Bounds from concavity in the spinless t–V model on the chain of linked pentagons at n = 1/2

Spinless fermions move on an infinite one-dimensional lattice with sites A, B, C, D and E in each cell. Each cell's bonds, with the far end's cell offset in brackets, are of four types:
  α (in pentagons): A–B, C–D, with t = 1, V = 4
  β (in pentagons): A–E, D–E, with t = 1, V = 4
  γ (in pentagons): B–C, with t = 1, V = 4
  δ (links): D–A(1), with t = 0.5, V = 2
Coordination numbers are 3 for A and D, and 2 for B, C and E.

  H = Σ_bonds [−t T_ij + V q_i q_j],

with T_ij = c†_i c_j + h.c. and q_i = n_i − ½. There are n = 1/2 fermions per site, or 5/2 per cell, and e is the ground-state energy per site. Let x = 0.5 be the hopping on the δ bonds. What do energy bounds at other values of x prove about w = ⟨∂H/∂x⟩ per site, in any ground state at x = 0.5?

Bounds on e and w are rounded outwards (lower ones down, upper ones up). Gaps come from the printed numbers.

Here w = −0.2⟨T_ij on δ bonds⟩, averaged over equivalent terms. The ground state at x = 0.5 is a trial state at any other x, so e(x) ≤ e(0.5) + (x − 0.5)w. A lower bound at a larger x therefore limits w from below, and one at a smaller x from above.

Lower bounds come from Anderson's argument. In a symmetry-averaged state equivalent terms have equal means, so one cell of H − μ Σ q_i has the same mean as any cluster operator h with the same total coefficient for each type of term. That mean is at least the lowest level of h over all particle numbers. The equivalent sites are A ~ D and B ~ C. The coefficients are optimized on the sites A0 B0 C0 D0 E0 A1, and then on A0 B0 C0 D0 E0 A1 B1 C1 D1 E1 A2 B2 E2, in 4 s a point. Sites are named by position, so B1 is site B of cell 1. Upper bounds are from matrix-product states of bond dimension up to 56. The gap between the two is given relative to the energy that the upper bound gains over uncorrelated sites, filled at random. These have energy 0.

At x = 0.5, with sites numbered from 1 as listed, the coefficients on six sites, at μ = −0.54, round to
  h = −0.84 T_12 − 1.16 T_34 − 0.58 T_15 − 1.42 T_45 − T_23 − 0.5 T_46 + 3.55 q_1 q_2 + 4.45 q_3 q_4 + 3.62 q_1 q_5 + 4.38 q_4 q_5 + 4 q_2 q_3 + 2 q_4 q_6 + 0.3 q_1 + 0.66 q_4 + 0.12 q_6 + 0.5 q_2 + 0.58 q_3 + 0.54 q_5.
With 0, 1, 2, … fermions the lowest levels are about 4.15, −2.07, −5.866, −5.869, −5.49, −0.56, 6.85. The proved minimum gives e ≥ −5.8688/5 ≥ −1.1738.

At x = 1, the coefficients on six sites, at μ = −0.59, round to
  h = −0.78 T_12 − 1.22 T_34 − 0.38 T_15 − 1.62 T_45 − T_23 − T_46 + 3.22 q_1 q_2 + 4.78 q_3 q_4 + 3.42 q_1 q_5 + 4.58 q_4 q_5 + 4 q_2 q_3 + 2 q_4 q_6 + 0.32 q_1 + 0.7 q_4 + 0.16 q_6 + 0.55 q_2 + 0.63 q_3 + 0.59 q_5.
The levels are about 4.02, −2.57, −6.166, −6.165, −5.65, −0.92, 6.97. The proved minimum gives e ≥ −6.1656/5 ≥ −1.2332. A separate certificate, not shown, has less rounded coefficients, and its own minimum over all particle numbers gives −1.2330.

The table's other lower bounds, including all those on 13 sites, come from separate certificates that are not shown. Unless stated otherwise, what follows uses the better lower bound in each row.
x | lower bound, 6 sites | lower bound, 13 sites | upper bound | gap
0 | −1.1175 | −1.0993 | – | –
0.125 | −1.1313 | −1.1061 | – | –
0.25 | −1.1452 | −1.1144 | −1.1052 | 0.83%
0.375 | −1.1594 | −1.1236 | – | –
0.5 | −1.1738 | −1.1336 | −1.1213 | 1.1%
0.75 | −1.2032 | −1.1552 | – | –
1 | −1.2330 | −1.1788 | −1.1616 | 1.5%
1.5 | −1.2943 | −1.2310 | – | –
2 | −1.3569 | −1.2886 | – | –

The chords from x = 0.5 are:
  to 0: w ≤ (−1.1213 + 1.0993)/0.5 ≤ −0.044
  to 0.125: w ≤ (−1.1213 + 1.1061)/0.375 ≤ −0.040
  to 0.25: w ≤ (−1.1213 + 1.1144)/0.25 ≤ −0.027
  to 0.375: w ≤ (−1.1213 + 1.1236)/0.125 ≤ 0.019
  to 0.75: w ≥ (−1.1552 + 1.1213)/0.25 ≥ −0.136
  to 1: w ≥ (−1.1788 + 1.1213)/0.5 ≥ −0.115
  to 1.5: w ≥ (−1.2310 + 1.1213) ≥ −0.110
  to 2: w ≥ (−1.2886 + 1.1213)/1.5 ≥ −0.112
So −0.110 ≤ w ≤ −0.044, from x = 1.5 and 0. The trial state has −0.071 (uncertified). With six sites the range is −0.158 to −0.007. The short chord to 0.75 is not the best, and over so small a step the gap 0.0123 amounts to 0.049 in w.

At x = 0.25 the best chords go to 1 and 0: w ≥ (−1.1788 + 1.1052)/0.75 ≥ −0.099 and w ≤ (−1.1052 + 1.0993)/0.25 ≤ −0.023, against −0.057 in the trial state.
At x = 1 the best chords go to 2 and 0.125: w ≥ (−1.2886 + 1.1616) ≥ −0.127 and w ≤ (−1.1616 + 1.1061)/0.875 ≤ −0.063, against −0.089 in the trial state.
These two ranges overlap, so they do not prove that w changes at all. Concavity also fills in the table: e(0.625) is at least the average of −1.1336 and −1.1552, so at least −1.1444, and at most −1.1213 + 0.125 × (−0.044) ≤ −1.1268.